Raising a lower bound a few operators at a time: 4 electrons in 3 orbitals of the anion [CH2-]B1OC1=O with its H6–C1–B–O3 dihedral at 120°

The anion C₂H₂BO₂⁻ (SMILES [CH2-]B1OC1=O, with its heavy atoms numbered from the left), turned about its C1–B bond so that the dihedral H6–C1–B–O3 is 120° (from 180°). Bond lengths in Å: C1–B 1.42. We keep 4 electrons in 3 localized RHF/6-31G orbitals, and freeze the other 32. Filled in the mean field: 1 = σ(C1–B), 2 = π(C1–B). Empty: 3 = σ*(C1–B).

Let a_p and b_p remove an up and a down electron from orbital p, and E_pq = a_p†a_q + b_p†b_q. Then H = Σ h_pq E_pq + ½ Σ (pq|rs) (E_pq E_rs − δ_qr E_ps) is defined by these rounded integrals, with h_pq = h_qp and (pq|rs) = (qp|rs) = (rs|pq). Any others are set to zero. That can drop small repulsion integrals, apart from their mean field, which we add to h. With that and the rounding, this H is only a model of the active space. Energies are in millihartree.
h11 = −2106, h22 = −1439, h33 = −933, h13 = −149, h23 = −2
(11|11) = 681, (11|22) = 474, (11|33) = 622, (22|22) = 446, (22|33) = 461, (33|33) = 613
(12|12) = 61, (13|13) = 127, (23|23) = 25
(11|13) = 44, (22|13) = 57, (22|23) = 2, (33|13) = 48, (33|23) = 2
(12|23) = 9

E₀ is the lowest energy of this finite-basis H for N↑ = 2 up and N↓ = 2 down electrons. Write u_p = a_p†a_p and d_p = b_p†b_p for the occupations. ⟨H⟩ is linear in the moments, the expectation values of normal-ordered products, which make up the reduced density matrices (RDMs). As H is real, we can take the state to be real, so that a product and its adjoint have the same moment. We also average every state over exchanging up and down, so that ⟨d1⟩ = ⟨u1⟩ and so on. Minimizing ⟨H⟩ over all values of the moments that meet a chosen set of necessary conditions is a semidefinite program, and gives a lower bound (the variational 2-RDM method, or bootstrap).

The N-representability conditions that we impose are:
- Sum rules: ⟨(N↑ − 2)X⟩ = ⟨(N↓ − 2)X⟩ = 0, where X is 1, a_p†a_q or b_p†b_q.
- Box bounds: a product of occupations has a moment between 0 and 1, and any other moment is within ±0.5.
- ⟨A†A⟩ ≥ 0 for each single operator A that is a product of one or two creators or annihilators.
- The square O†O has ⟨O†O⟩ ≥ 0 for every real combination O of the operators in a chosen basis, so that their moment matrix ⟨A†B⟩ is positive semidefinite. It has a block for each way of changing N↑ and N↓, up to exchanging them: a†a (with b†b and 1), a†b, aa, ba, a†a†, a†b†, a and a†. Complete blocks give the P (pair), Q (hole pair) and G (particle–hole) conditions. With only two holes, Q alone would already be exact.

This H is small enough to diagonalize, so we do that first. To make a trial state, we take the main kets of the exact lowest state, and optimize and round their amplitudes. This trial state, which we don't normalize, gives an upper bound. In its kets, pq creates the singlet pair a_p†b_q† + a_q†b_p†, and pp creates a_p†b_p†.
ψ = 200|11 22⟩ − 11|22 33⟩ − 3|11 33⟩
Its energy is U ≈ −4196.275, and its correlation energy, counted from its first ket, is 7.3. The orbitals hold 1.99, 2.00 and 0.01 electrons. By the gap we mean U minus the lower bound, and by a gain or loss a rise or fall of the lower bound. We also solve with complete blocks beforehand, and use that bound and E₀ to judge our progress and decide when to stop.

We start with an empty basis. The bound is then −4688.

At each step we look for single operators or small groups that would rule out the current minimizer, and shortlist them, mainly by cheap estimates that use ψ. We try each candidate by solving again, and keep the one that raises the bound most per operator. Those that we show or work through are picked afterwards: the winner, and a sample that favours large gains and violations. Choices are made before rounding, and ties or very near ties are broken arbitrarily. Gains, losses and computed bounds follow from the rounded gaps, so a very small gain or loss shows as zero. Moments, matrix entries, weights and other diagnostics are each rounded from unrounded values, so they can disagree in the last digits, or show as zero when small. Numbers are computed in floating point unless they are called proved. Proved bounds are rounded outwards, and the windows between them come from the printed numbers, as do percentages. By the minimizer we mean the optimal moments, taken near their analytic centre if they aren't unique.

The dual solution is a certificate: it writes ⟨H⟩ as the bound plus nonnegative terms, such as weighted squares. A term's slack is its value in ψ, so the slacks add up to the gap and show where the bound, or ψ, falls short. In a tight certificate, an operator's square can therefore have a large weight only if the operator nearly annihilates ψ. A certificate's split into squares isn't unique, so squares that we quote in different places can come from different splits. In tables, O combines the new operators, and perhaps some already in the basis, so that its square has a negative average at the minimizer.

Step 1. The gap is 492. We try 22 candidates, and show 7.
Terms with most slack, taking at most one from each block: 254(0.5 + ⟨a1†b3†b1a3⟩) has 127; 254(0.5 + ⟨a1†b1†b3a3⟩) has 113.
The off-diagonal moments that lower the minimizer's energy most, relative to ψ, are ⟨a1†a3⟩ = 0.25 (0.00 in ψ; coefficient −596 in ⟨H⟩, counting every term with this moment), ⟨a1†b3†b1a3⟩ = −0.5 (0.00 in ψ; coefficient 254 in ⟨H⟩), ⟨d2a1†a3⟩ = −0.5 (0.00 in ψ; coefficient 228 in ⟨H⟩) and ⟨a1†b1†b3a3⟩ = −0.5 (−0.05 in ψ; coefficient 254 in ⟨H⟩).
add | O | ⟨O†O⟩ | in ψ | gain
a1†a3, b1†b3 | a1†a3 + b1†b3 | −1.0 | 0.01 | 127
a3†a1, b1†b3 | b1†b3 + 0.4 a3†a1 | −0.24 | 0.12 | 120
a1†b1, a3†b3 | a1†b1 − a3†b3 | −1.0 | 0 | 127
a1†b3, a3†b1 | a1†b3 − 0.4 a3†b1 | −0.24 | 0.12 | 120
b3a1, b1a3 | b3a1 + b1a3 | −1.0 | <0.01 | 127
a1†b2†, a2†b1†, a2†b3† | a2†b1† + a2†b3† + 0.9 a1†b2† | −3.3 | 0 | 102
a1†b3†, a3†b1† | a1†b3† + a3†b1† | −1.0 | 0 | 127
We keep a1†a3 and b1†b3. Since a1†a3 puts an electron into the nearly full σ(C1–B), it nearly annihilates ψ, and its square averages to only 0.0030 there. The new certificate has a1†a3 in the square of a1†a3 + 0.66 b1†b3, with weight 193, and its cross terms with a1†a3 supply all of the coefficient 254 of ⟨a1†b3†b1a3⟩ in ⟨H⟩.

Step 2. The gap is 365. We try 22 candidates, and show 9.
Off the diagonal, the energy is lowered most by ⟨a1†a3⟩ = 0.25 (0.00 in ψ; coefficient −596 in ⟨H⟩), ⟨d2a1†a3⟩ = −0.5 (0.00 in ψ; coefficient 228 in ⟨H⟩), ⟨a1†b1†b3a3⟩ = −0.5 (−0.05 in ψ; coefficient 254 in ⟨H⟩) and ⟨a1†b1†b2a2⟩ = −0.5 (0.00 in ψ; coefficient 122 in ⟨H⟩).
The minimizer has ⟨d3a1†a3⟩ = 0.5 (0.00 in ψ; coefficient 192 in ⟨H⟩), ⟨u3⟩ = 0 and ⟨u1u3⟩ = 0. For O = a1†a3 − d3,
⟨O†O⟩ = [⟨u3⟩ − ⟨u1u3⟩] + ⟨u3⟩ − 2⟨d3a1†a3⟩ = 0.00 + 0.00 − 1.00 = −1.00, against 0.01 in ψ.
Adding d3 would constrain ⟨d3a1†a3⟩, whose box-bound term has slack 5. It gains 5. The new minimizer satisfies this square mainly by moving ⟨d3a1†a3⟩ from 0.5 to 0.
Other candidates:
add | O | ⟨O†O⟩ | in ψ | gain
a1†a2, b1†b2, b2†b1 | a1†a2 + 0.7 b1†b2 + 0.7 b2†b1 | −1.4 | 0.01 | 122
a2†a1, b2†b1 | a2†a1 + b2†b1 | −1.0 | <0.01 | 61
a3†a1 | b1†b3 + 0.4 a3†a1 | −0.24 | 0.12 | 120
u3 | u3 − b1†b3 | −1.0 | 0.01 | 5
b3†b1 | a1†a3 + 0.4 b3†b1 | −0.24 | 0.12 | 120
a1†b3, a3†b1 | a1†b3 − 0.4 a3†b1 | −0.24 | 0.12 | 119
b1a1, b3a3 | b3a3 + 0.4 b1a1 | −0.24 | 0.12 | 117
a1†b1†, a3†b3† | a1†b1† + 0.4 a3†b3† | −0.24 | 0.12 | 119
We keep a3†a1, which moves an electron from σ(C1–B) to σ*(C1–B). To see why b1†b3 and a3†a1 go together, note that b1†b3|22 33⟩ = a3†a1|11 22⟩. These kets have amplitudes −11 and 200 in ψ, so they cancel in b1†b3 + 0.055 a3†a1. Its square averages to 0 in ψ, against 0.0030 for b1†b3 alone. The new certificate has a3†a1 in the square of b1†b3 + 0.06 a1†a3 + 0.06 a3†a1, with weight 2248, and its cross terms with a3†a1 supply all of the coefficient 254 of ⟨a1†b1†b3a3⟩ in ⟨H⟩.

Step 3. The gap is 244.9. We try 22 candidates, and show 9.
(a) The minimizer has ⟨a1†b2†b3a2⟩ = −0.5 (0.00 in ψ; coefficient 36 in ⟨H⟩) and ⟨d2a1†a3⟩ = −0.5 (0.00 in ψ; coefficient 228 in ⟨H⟩). For A = a1†b2†, B = a2†b1†, C = a2†b3† and D = a3†b2†,
⟨A†A⟩ = 1 − ⟨u1⟩ − ⟨u2⟩ + ⟨u1d2⟩ = 0
⟨A†B⟩ = ⟨a1†b2†b1a2⟩ = −0.5, ⟨B†B⟩ = 1 − ⟨u1⟩ − ⟨u2⟩ + ⟨u1d2⟩ = 0
⟨A†C⟩ = ⟨a1†b2†b3a2⟩ = −0.5, ⟨B†C⟩ = −⟨a1†a3⟩ + ⟨d2a1†a3⟩ = −0.75, ⟨C†C⟩ = 1 − ⟨u2⟩ − ⟨u3⟩ + ⟨u2d3⟩ = 0
⟨A†D⟩ = −⟨a1†a3⟩ + ⟨d2a1†a3⟩ = −0.75, ⟨B†D⟩ = ⟨a1†b2†b3a2⟩ = −0.5, ⟨C†D⟩ = ⟨a2†b3†b2a3⟩ = −0.5, ⟨D†D⟩ = 1 − ⟨u2⟩ − ⟨u3⟩ + ⟨u2d3⟩ = 0
So O = A + B + C + D has ⟨O†O⟩ = −7.0, against 0 in ψ.
Adding a1†b2†, a2†b1†, a2†b3† and a3†b2† would constrain ⟨a1†b2†b1a2⟩, ⟨a2†b3†b2a3⟩, ⟨a1†b2†b3a2⟩ and ⟨d2a1†a3⟩, whose box-bound terms have slack 61 + 25 + 18 + 13 = 117. They gain 127.0.
(b) The minimizer has ⟨d3a1†a3⟩ = 0.5 (0.00 in ψ; coefficient 192 in ⟨H⟩), ⟨u3⟩ = 0.00 and ⟨u1u3⟩ = 0. For O = a1†a3 − d3,
⟨O†O⟩ = [⟨u3⟩ − ⟨u1u3⟩] + ⟨u3⟩ − 2⟨d3a1†a3⟩ = 0.00 + 0.00 − 1.00 = −1.00, against 0.01 in ψ.
Adding d3 would constrain ⟨d3a1†a3⟩, whose box-bound term has slack 5. It gains 5.0.
(c) The minimizer has ⟨a1†b2†b1a2⟩ = −0.5 (0.00 in ψ; coefficient 122 in ⟨H⟩), ⟨u1⟩ = 1.00, ⟨u2⟩ = 1, ⟨u1d1⟩ = 0.99 and ⟨u2d2⟩ = 1. For O = a1†b1 − a2†b2,
⟨O†O⟩ = [⟨u1⟩ − ⟨u1d1⟩] + [⟨u2⟩ − ⟨u2d2⟩] + 2⟨a1†b2†b1a2⟩ = 0.01 + 0.00 − 1.00 = −0.99, against 0 in ψ.
Adding a1†b1 and a2†b2 would constrain ⟨a1†b2†b1a2⟩, whose box-bound term has slack 61. They gain 61.0.
Gains from other candidates: the constant → 5.0; a2†a1 and b2†b1 → 63.0; a2†a1, b2†b1 and b2†b3 → 81.0; u3 → 5.0; a1†b1† and a2†b2† → 61.0; a1†b2†, a2†b3† and a3†b2† → 66.0.
We keep a1†b2†, a2†b1†, a2†b3† and a3†b2†. Since a1†b2† puts an electron into the nearly full π(C1–B), it nearly annihilates ψ, and its square averages to about 0 there. The new certificate has a1†b2† in the square of a1†b2† + 0.31 a2†b1† + 0.07 a3†b2† + 0.05 a2†b3†, with weight 196, and its cross terms with a1†b2† supply all of the coefficient 122 of ⟨a1†b2†b1a2⟩ in ⟨H⟩.

Step 4. The gap is 117.9. We try 24 candidates, and show 10.
Slack in each block or other part of the certificate, leaving out any that rounds to zero: box bounds 118.
Terms with most slack: 122(0.5 + ⟨a1†b1†b2a2⟩) has 61; 50(0.5 + ⟨a2†b2†b3a3⟩) has 24; 36(0.5 + ⟨a1†b3†b2a2⟩) has 18.
(a) The minimizer has ⟨a1†b1†b2a2⟩ = −0.5 (0.00 in ψ; coefficient 122 in ⟨H⟩), ⟨u1⟩ = 1.00, ⟨u2⟩ = 1 and ⟨u1d2⟩ = 1.00. For O = a1†b2 − a2†b1,
⟨O†O⟩ = [⟨u2⟩ − ⟨u1d2⟩] + [⟨u1⟩ − ⟨u1d2⟩] + 2⟨a1†b1†b2a2⟩ = 0.00 + 0.00 − 1.00 = −1.00, against less than 0.01 in ψ.
Adding a1†b2 and a2†b1 would constrain ⟨a1†b1†b2a2⟩, whose box-bound term has slack 61. They gain 61.0.
(b) The minimizer has ⟨d3a1†a3⟩ = −0.5 (0.00 in ψ; coefficient 192 in ⟨H⟩), ⟨a1†b3†b2a2⟩ = −0.5 (0.00 in ψ; coefficient 36 in ⟨H⟩), ⟨a2†b2†b3a3⟩ = −0.5 (−0.01 in ψ; coefficient 50 in ⟨H⟩), ⟨u1d3⟩ = 0.00, ⟨u2d2⟩ = 1 and ⟨u3d3⟩ = 0. For O = b3a1 + b3a3 + 0.6 b2a2,
⟨O†O⟩ = ⟨u1d3⟩ + ⟨u3d3⟩ + 0.36⟨u2d2⟩ + 2⟨d3a1†a3⟩ + 1.2⟨a1†b3†b2a2⟩ + 1.2⟨a2†b2†b3a3⟩ = 0.00 + 0.00 + 0.36 − 1.00 − 0.60 − 0.60 = −1.84, against 0.35 in ψ.
Adding b3a1, b2a2 and b3a3 would constrain ⟨a2†b2†b3a3⟩, ⟨a1†b3†b2a2⟩ and ⟨d3a1†a3⟩, whose box-bound terms have slack 24 + 18 + 8 = 50. They gain 47.3.
(c) The minimizer has ⟨d1a2†a3⟩ = 0.5 (0.00 in ψ; coefficient 0 in ⟨H⟩), ⟨a2†a3⟩ = −0.25 (0.00 in ψ; coefficient −8 in ⟨H⟩) and ⟨u3⟩ = 0.00. For O = a1†b2† − a1†b3†,
⟨O†O⟩ = [1 − ⟨u1⟩ − ⟨u2⟩ + ⟨u1d2⟩] + [1 − ⟨u1⟩ − ⟨u3⟩ + ⟨u1d3⟩] − 2[⟨d1a2†a3⟩ − ⟨a2†a3⟩] = 0.00 + 0.00 − 1.50 = −1.50, against 0 in ψ.
Adding a1†b3† would constrain ⟨d1a2†a3⟩, whose box-bound term has slack 2. It gains 6.0.
Gains from other candidates: u1 → 7.0; u3 → 7.9; d3 → 8.0; a2†b3 and a3†b2 → 24.6; b2a2, b1a3 and b3a3 → 47.3; b2a2 and b3a3 → 22.1; a3†b1† → 6.0.
We keep a1†b2 and a2†b1.

Step 5. The gap is 56.9. We try 23 candidates.
Slack by part: box bounds 56, a†b 1.
As a check, we then solve for each operator not yet in block a†a, with these gains: the constant → 0.0; u1 → 7.0; a1†a2 → 0.0; a2†a1 → 2.0; u2 → 0.0; a2†a3 → 0.0; a3†a2 → 0.0; u3 → 7.9; d1 → 6.9; b1†b2 → 0.0; b2†b1 → 0.0; d2 → 0.0; b2†b3 → 0.0; b3†b1 → 0.0; b3†b2 → 0.0; d3 → 8.0.
And for each not yet in block a†b: a1†b1 → 0.0; a1†b3 → 6.0; a2†b2 → 0.0; a2†b3 → 18.0; a3†b1 → 2.0; a3†b2 → 17.7; a3†b3 → 0.0.
And for each not yet in block a†b†: a1†b1† → 0.0; a1†b3† → 6.0; a2†b2† → 2.0; a3†b1† → 6.0; a3†b3† → 2.0.
The best of these is also the best of our candidates. We keep a2†b3, which moves an electron from σ*(C1–B) to π(C1–B) and flips its spin.

Step 6. The gap is 38.9. We try 24 candidates, and show 9.
(a) The minimizer has ⟨d3a1†a3⟩ = −0.5 (0.00 in ψ; coefficient 192 in ⟨H⟩), ⟨u3⟩ = 0.00 and ⟨u1u3⟩ = 0. For O = u3 + b1†b3,
⟨O†O⟩ = ⟨u3⟩ + [⟨u3⟩ − ⟨u1u3⟩] + 2⟨d3a1†a3⟩ = 0.00 + 0.00 − 1.00 = −1.00, against 0.01 in ψ.
Adding u3 would constrain ⟨d3a1†a3⟩, whose box-bound term has slack 8.0. It gains 7.9.
(b) The minimizer has ⟨d1a2†a3⟩ = 0.5 (0.00 in ψ; coefficient 0 in ⟨H⟩), ⟨a2†a3⟩ = −0.25 (0.00 in ψ; coefficient −8 in ⟨H⟩), ⟨u1⟩ = 1.00, ⟨u2⟩ = 1, ⟨u1d2⟩ = 1.00 and ⟨u1d3⟩ = 0.00. For O = a2†b1† − a3†b1†,
⟨O†O⟩ = [1 − ⟨u1⟩ − ⟨u2⟩ + ⟨u1d2⟩] + [1 − ⟨u1⟩ − ⟨u3⟩ + ⟨u1d3⟩] − 2[⟨d1a2†a3⟩ − ⟨a2†a3⟩] = 0.00 + 0.00 − 1.50 = −1.50, against 0 in ψ.
Adding a3†b1† would constrain ⟨d1a2†a3⟩, whose box-bound term has slack 2.0. It gains 6.0.
(c) The minimizer has ⟨a2†b2†b3a3⟩ = −0.5 (−0.01 in ψ; coefficient 50 in ⟨H⟩) and ⟨u2d3⟩ = 0.00. For O = a2†b3 − 0.4 a3†b2,
⟨O†O⟩ = [⟨u3⟩ − ⟨u2d3⟩] + 0.16[⟨u2⟩ − ⟨u2d3⟩] + 0.8⟨a2†b2†b3a3⟩ = 0.00 + 0.16 − 0.40 = −0.24, against 0.15 in ψ.
Adding a3†b2 would constrain ⟨a2†b2†b3a3⟩, whose box-bound term has slack 24.3. It gains 24.5.
Gains from other candidates: a2†a1 → 2.0; d3 → 8.0; a1†b3 → 6.0; a2†b2 → 2.0; b2a2, b2a3 and b3a3 → 25.9; a1†b3† → 6.0.
We keep a3†b2, which moves an electron from π(C1–B) to σ*(C1–B) and flips its spin. Note that a2†b3|11 33⟩ = −a3†b2|11 22⟩. These kets have amplitudes −3 and 200 in ψ, so they cancel in a2†b3 − 0.015 a3†b2. Its square averages to 0 in ψ, against 0.00022 for a2†b3 alone. The new certificate has a3†b2 in the square of a2†b3 − 0.018 a3†b2 + …, with weight 1386, and its cross terms with a3†b2 supply all of the coefficient 50 of ⟨a2†b2†b3a3⟩ in ⟨H⟩.

Step 7. The gap is 14.40. We try 23 candidates.
Terms with most slack: 16(0.5 + ⟨d3a1†a3⟩) has 8.0; 4.0(0.5 − ⟨d1a2†a3⟩) has 2.0.
As a check, we then solve for each operator not yet in block a†a, with these gains: the constant → 0.01; u1 → 7.04; a1†a2 → 0.00; a2†a1 → 1.85; u2 → 0.01; a2†a3 → 0.00; a3†a2 → 0.00; u3 → 8.01; d1 → 6.92; b1†b2 → 0.00; b2†b1 → 0.00; d2 → 0.01; b2†b3 → 0.00; b3†b1 → 0.02; b3†b2 → 0.00; d3 → 7.99.
And for each not yet in block a†b: a1†b1 → 0.00; a1†b3 → 6.00; a2†b2 → 2.00; a3†b1 → 1.93; a3†b3 → 2.00.
And for each not yet in block a†b†: a1†b1† → 0.00; a1†b3† → 6.00; a2†b2† → 2.00; a3†b1† → 6.00; a3†b3† → 1.99.
The best of these is also the best of our candidates. We keep u3, which counts the up electrons in σ*(C1–B). The new certificate has u3 in the square of b1†b3 + 0.06 a1†a3 + 0.06 a3†a1 + 0.004 u3, with weight 2233.

Step 8. The gap is 6.39. We try 24 candidates, and show 7.
Slack by part: box bounds 6.0, single operators 0.2, a†b 0.2.
Terms with most slack: 4.0(0.5 − ⟨d1a2†a3⟩) has 2.0; 4.0(0.5 + ⟨d2a2†a3⟩) has 2.0; 4.0(0.5 + ⟨d3a2†a3⟩) has 2.0.
(a) The minimizer has ⟨d1a2†a3⟩ = 0.5 (0.00 in ψ; coefficient 0 in ⟨H⟩), ⟨u1⟩ = 1.00, ⟨u1d2⟩ = 1.00 and ⟨u1d3⟩ = 0.00. For O = a2†b1 + 0.4 a3†b1,
⟨O†O⟩ = [⟨u1⟩ − ⟨u1d2⟩] + 0.16[⟨u1⟩ − ⟨u1d3⟩] − 0.8⟨d1a2†a3⟩ = 0.00 + 0.16 − 0.40 = −0.24, against 0.16 in ψ.
Adding a3†b1 would constrain ⟨d1a2†a3⟩, whose box-bound term has slack 2.0. It gains 1.93.
(b) The minimizer has ⟨a2†a3⟩ = −0.25 (0.00 in ψ; coefficient −8 in ⟨H⟩), ⟨u2⟩ = 1.00 and ⟨u3⟩ = 0.00. For O = a1†b2 + a1†b3,
⟨O†O⟩ = [⟨u2⟩ − ⟨u1d2⟩] + [⟨u3⟩ − ⟨u1d3⟩] + 2[⟨a2†a3⟩ − ⟨d1a2†a3⟩] = 0.00 + 0.00 − 1.50 = −1.50, against 0.01 in ψ.
Adding a1†b3 would constrain ⟨d1a2†a3⟩, whose box-bound term has slack 2.0. It gains 5.99.
Gains from other candidates: b2†b3 → 1.99; a1†b3† → 5.99; a2†b2† → 2.00; a3†b1† → 5.99; a3†b3† → 1.98.
We keep a1†b3, which moves an electron from σ*(C1–B) to σ(C1–B) and flips its spin. The new certificate has a1†b3 in the square of a1†b3 + 0.22 a1†b2, with weight 18.

If a square averages to −v at the minimizer, forcing it up to zero should raise the bound by about kv²/2, where k is its stiffness. A new operator often gains more than that, since it allows other squares too. One extra solve gives the stiffness of every square: 1/k = gᵀ(∇²Φ)⁻¹g, where g is the gradient of that average with respect to the independent moments, and Φ = −μ Σ log det is the interior-point solver's barrier, summed over the blocks and scalar inequalities, at the central path's point with μ = gap/200. These estimates can be a poor guide, so we leave them out at steps where box bounds account for much of the gap, and out of a step's table, or its set of worked examples, if that has an estimate far above the gap.

Step 9. The gap is 0.399. We try 24 candidates, and show 7.
Slack by part: single operators 0.096, a†a 0.030, a†b 0.273.
Terms with most slack: the square of a2†b1 − 0.25 a1†b2 + 0.23 a2†b3 − 0.04 a1†b3 + … with weight 247 has 0.21; the square of a1†b1† with weight 32 has 0.10.
add | lowest eigenvector of the enlarged matrix | eigenvalue −v | eigenvector's square in ψ | k | kv²/2 | gain
u1 | b1†b3 + 0.09 a1†a3 + 0.06 a3†a1 − 0.013 u1 + … | −0.00015 | 0.00019 | 32000 | <0.001 | 0.002
d1 | b1†b3 + 0.1 a1†a3 + 0.06 a3†a1 − 0.013 d1 + … | −0.00016 | 0.00019 | 31000 | <0.001 | 0.002
b3†b1 | 0.7 a1†a3 + 0.7 b1†b3 + 0.04 a3†a1 + 0.04 b3†b1 + … | −0.00017 | 0.000004 | 1700000 | 0.025 | 0.024
a3†b1 | a1†b3 + 0.1 a1†b2 − 0.06 a3†b1 + 0.04 a2†b3 + … | −0.0032 | 0.00003 | 18000 | 0.092 | 0.154
a1†b1† | 0.7 a1†b1† − 0.5 a2†b3† − 0.5 a3†b2† − 0.06 a1†b2† + … | −0.00022 | 0.0015 | 1.2 | <0.001 | 0.005
a1†b1†, a2†b2†, a3†b3† | 0.9 a1†b1† + 0.4 a2†b2† + 0.06 a3†b3† + 0.03 a1†b2† + … | −0.0040 | 0.00001 | 9.2 | <0.001 | 0.368
a1†b1†, a3†b3† | a1†b1† + 0.06 a3†b3† − 0.04 a2†b3† − 0.04 a3†b2† + … | −0.0032 | <0.00001 | 1.5 | <0.001 | 0.162
We keep a3†b1, which moves an electron from σ(C1–B) to σ*(C1–B) and flips its spin. Note that a1†b3|22 33⟩ = −a3†b1|11 22⟩. These kets have amplitudes −11 and 200 in ψ, so they cancel in a1†b3 − 0.055 a3†b1. Its square averages to 0 in ψ, against 0.0030 for a1†b3 alone. The new certificate has a3†b1 in the square of a1†b3 + 0.06 a1†b2 − 0.06 a3†b1, with weight 68.

With 14 operators added, the bound is −4196.520 and the gap is 0.245. We stop here, because little is left to gain in this way.

To judge what completing one block would gain, we can add up kv²/2 over the negative eigenvectors that it would have at the last minimizer:
block | lowest eigenvalue | Σ kv²/2 | gain
a†a | −0.029 | <0.001 | 0.025
a†b | −0.017 | <0.001 | 0.025
aa | −0.016 | <0.001 | 0.000
ba | −0.00011 | <0.001 | 0.000
a†a† | 0 | 0 | 0.000
a†b† | −0.017 | 0.001 | 0.239
Completing every block, which gives all of P, Q and G, would leave a gap of 0.006. Adding the T1 and T2 conditions as well, ⟨O†O + OO†⟩ ≥ 0 for every cubic O, would leave 0.006.

To see which of the first 8 choices still matter, we take each out of the final basis in turn:
operators | gain when added | loss if removed now
a1†a3, b1†b3 | 127 | 135.0
a3†a1 | 120 | 0.860
a1†b2†, a2†b1†, a2†b3†, a3†b2† | 127.0 | 104.0
a1†b2, a2†b1 | 61.0 | 85.1
a2†b3 | 18.0 | 24.76
a3†b2 | 24.5 | 24.55
u3 | 8.01 | 8.00
a1†b3 | 5.99 | 4.21

Call an orbital full if it holds over 1.5 electrons in ψ, empty if under 0.5, and otherwise half-full. This is what the bound loses when a whole class of operators is taken out of the basis, leaving aside the constant and any linear operators:
takes electrons from | puts them into | operators | loss
empty | full | 4 | 283.8
full | empty | 3 | 144.5
empty | empty | 1 | 8.00
full | full | 2 | 85.1
– | full, full | 2 | 79.0
– | empty, full | 2 | 43.0

For a proof in whole numbers, we take the conditions that we chose, and leave out operators or split blocks wherever that loses little. We then search for whole numbers near their sum-of-squares certificate for 40⟨H⟩, by lattice reduction and simulated annealing. Each Gram matrix Z below is given by its lower triangle. It is positive semidefinite, since in Gaussian elimination every pivot is positive, and so Σ Z_AB ⟨A†B⟩ ≥ 0.

b1†b3: 89252
a1†a3: 5080 301
a3†a1: 4970 284 277
u3: 320 18 17 25
Pivots: 89252, 12, 0.14, 19

a2†b3: 53244
a2†b1: 599 12128
a1†b3: 0 9 2023
a1†b2: −692 −2440 160 537
a3†b2: −1000 −28 0 17 19
a3†b1: 0 0 −110 −9 0 6
Pivots: 53244, 12121, 2023, 27, 0.18, 0.02

a2†b3†: 23857
a3†b2†: 1000 23845
a2†b1†: 894 355 2709
a1†b2†: 365 762 2440 2686
Pivots: 23857, 23803, 2671, 471

Sum rules: (N↑ − 2)(−57227 + 63722 u1 + 7680 a1†a3 − 30682 u2 + 65562 u3 + 27269 d1 + 7040 b1†b3 + 17921 d2 + 320 b2†b3 + 24520 d3)
Subtract the averages of all these from 40⟨H⟩. For example, these coefficients of 40⟨H⟩ split as follows:
⟨a1†a3⟩: −23840 = 34 (a†a) + 1198 (a†b) − 3312 (a†b†) − 21760 (sum rules)
⟨a2†a3⟩: −320 = 320 (a†b) − 640 (sum rules)
⟨d1a1†a3⟩: 7040 = 7040 (sum rules)
⟨a1†b2†b1a2⟩: 4880 = 4880 (a†b†)
⟨a1†b1†b2a2⟩: 4880 = 4880 (a†b)
⟨a1†b1†b3a3⟩: 10160 = 9940 (a†a) + 220 (a†b)
⟨a2†b2†b3a3⟩: 2000 = 2000 (a†b)
The remainder is −167551 − 9⟨u1⟩ − 192⟨u2⟩ + 46⟨u3⟩ + 146⟨u1u3⟩ − 29⟨u1d1⟩ − 81⟨u2d2⟩, which by the box bounds is at least −167862.
So E₀ ≥ −167862/40. The computed bound was −4196.520, so this shorter proof gives up 0.030.

With the trial state, we have proved −4196.550 ≤ E₀ ≤ −4196.275, a window of 0.275, or 3.8% of ψ's correlation energy. Our earlier diagonalization gave E₀ ≈ −4196.281, so the lower bound is off by 0.269 and the upper by 0.006.